The transverse-field Ising model on a strip of 6 edge-sharing triangles, at Γ = 3

With Pauli matrices on 8 sites, H = C − Γ Σ Xᵢ and C = Σ J ZᵢZⱼ over 13 bonds:
J = 1 on 2–3, 3–4, 3–5, 4–5, 4–6, 5–6, 6–7
J = −1 on 1–2, 1–3, 2–4, 5–7, 6–8, 7–8
Bound the lowest energy E₀.

Bounds are rounded outwards (lower ones down, upper ones up), and the values g(b) are rounded down before they are summed. Errors come from the printed bounds.

C is least, −7, in 8 configurations, such as {2,4,5,7} down, which frustrates 1–2, 4–5, 7–8. So −7 − 8×3 = −31 ≤ E₀ ≤ −24, the energy with every X = 1. Give each site half of its bonds' energy, of size at most ½Σ|J|. Xᵢ anticommutes with that, so E₀ ≥ −2×√(3² + 1²) − 2×√(3² + 1.5²) − 4×√(3² + 2²) ≥ −27.455.

No off-diagonal element is positive, so E₀ ≥ min Hψ/ψ over configurations, for any ψ > 0 (Barta). Take ψ = r^(C/2) with r = 0.855. If flipping site i raises C by 2bᵢ, then Hψ/ψ = Σ g(bᵢ) with g(b) = −b/2 − 3×0.855ᵇ, which is at least −3.604 at b = 4, −3.376 at 3, −3.194 at 2, −3.065 at 1, −3 at 0, −3.009 at −1, −3.104 at −2, −3.3 at −3, −3.614 at −4. The worst configuration at each value of C:
C | configurations | down spins of the worst | Hψ/ψ
−7 | 8 | {2,4,5,7} | 2g(4) + 2g(2) + 2g(1) + 2g(0) ≥ −25.726
−5 | 26 | {2,4,5} | g(4) + 3g(2) + g(1) + 2g(0) + g(−1) ≥ −25.26
−3 | 46 | {1,3,4,6} | g(4) + g(3) + g(2) + 3g(0) + g(−1) + g(−2) ≥ −25.287
−1 | 58 | {1,4,5,7} | g(4) + g(2) + g(1) + 3g(0) + g(−2) + g(−3) ≥ −25.267
1 | 46 | {2,3,4,5,7} | g(4) + g(1) + 3g(0) + g(−1) + g(−2) + g(−4) ≥ −25.396
3 | 30 | {1,2} | g(2) + 2g(1) + g(0) + 3g(−2) + g(−4) ≥ −25.25
5 | 26 | {3,4,5,6} | 2g(1) + 2g(0) + 2g(−2) + 2g(−4) ≥ −25.566
7 | 14 | {2…6} | g(1) + g(0) + g(−1) + 3g(−2) + 2g(−4) ≥ −25.614
9 | 2 | {2…7} | 2g(−1) + 4g(−2) + 2g(−4) ≥ −25.662
So Barta's bound is E₀ ≥ −25.726.

The eigenvector certifies −25.00238 ≤ E₀ ≤ −25.00237. It has mean X ≈ 0.96, and weight ≈ 0.093 on the 8 minima of C. Optimized Barta and Rayleigh bounds, with sizes counted after symmetry, and errors from that upper end relative to the 1.00237 that it gains below −24:
  log ψ ∝ C (1 parameter): −25.708 (70%) and −24.9926 (0.97%)
  a weight per bond (7 parameters): −25.293 (29%) and −24.9978 (0.46%)
  + ZᵢZⱼ at distance 2 (12 parameters): −25.066 (6.3%) and −25.00225 (0.012%)
  + all ZᵢZⱼ (16 parameters): −25.052 (5.0%) and −25.00231 (<0.01%)
  + any function of each bᵢ (21 parameters): −25.014 (1.2%) and −25.00236 (<0.01%)
Minimizing ⟨H⟩ subject only to ⟨O†O⟩ ≥ 0 needs no enumeration. It gives −25.033 (3.1%; 52 moments) with O spanned by 1 and single Paulis, −25.033 (3.1%; 114 moments) with bond ZZ too and −25.00244 (<0.01%; 687 moments, 0.3 s) with all bond strings.

The two simple lower bounds at other fields, each retuned, with wC shared out among the sites and the rest bounded by C's minimum:
Γ | w | anticommutation ≥ | r | Barta ≥ | E₀ ≤
0.25 | 0.1 | −8.71 | 0.48 | −7.89 | −7.59
1 | 0.4 | −13.81 | 0.685 | −11.75 | −10.69
10 | 1 | −81.12 | 0.9517 | −80.56 | −80.31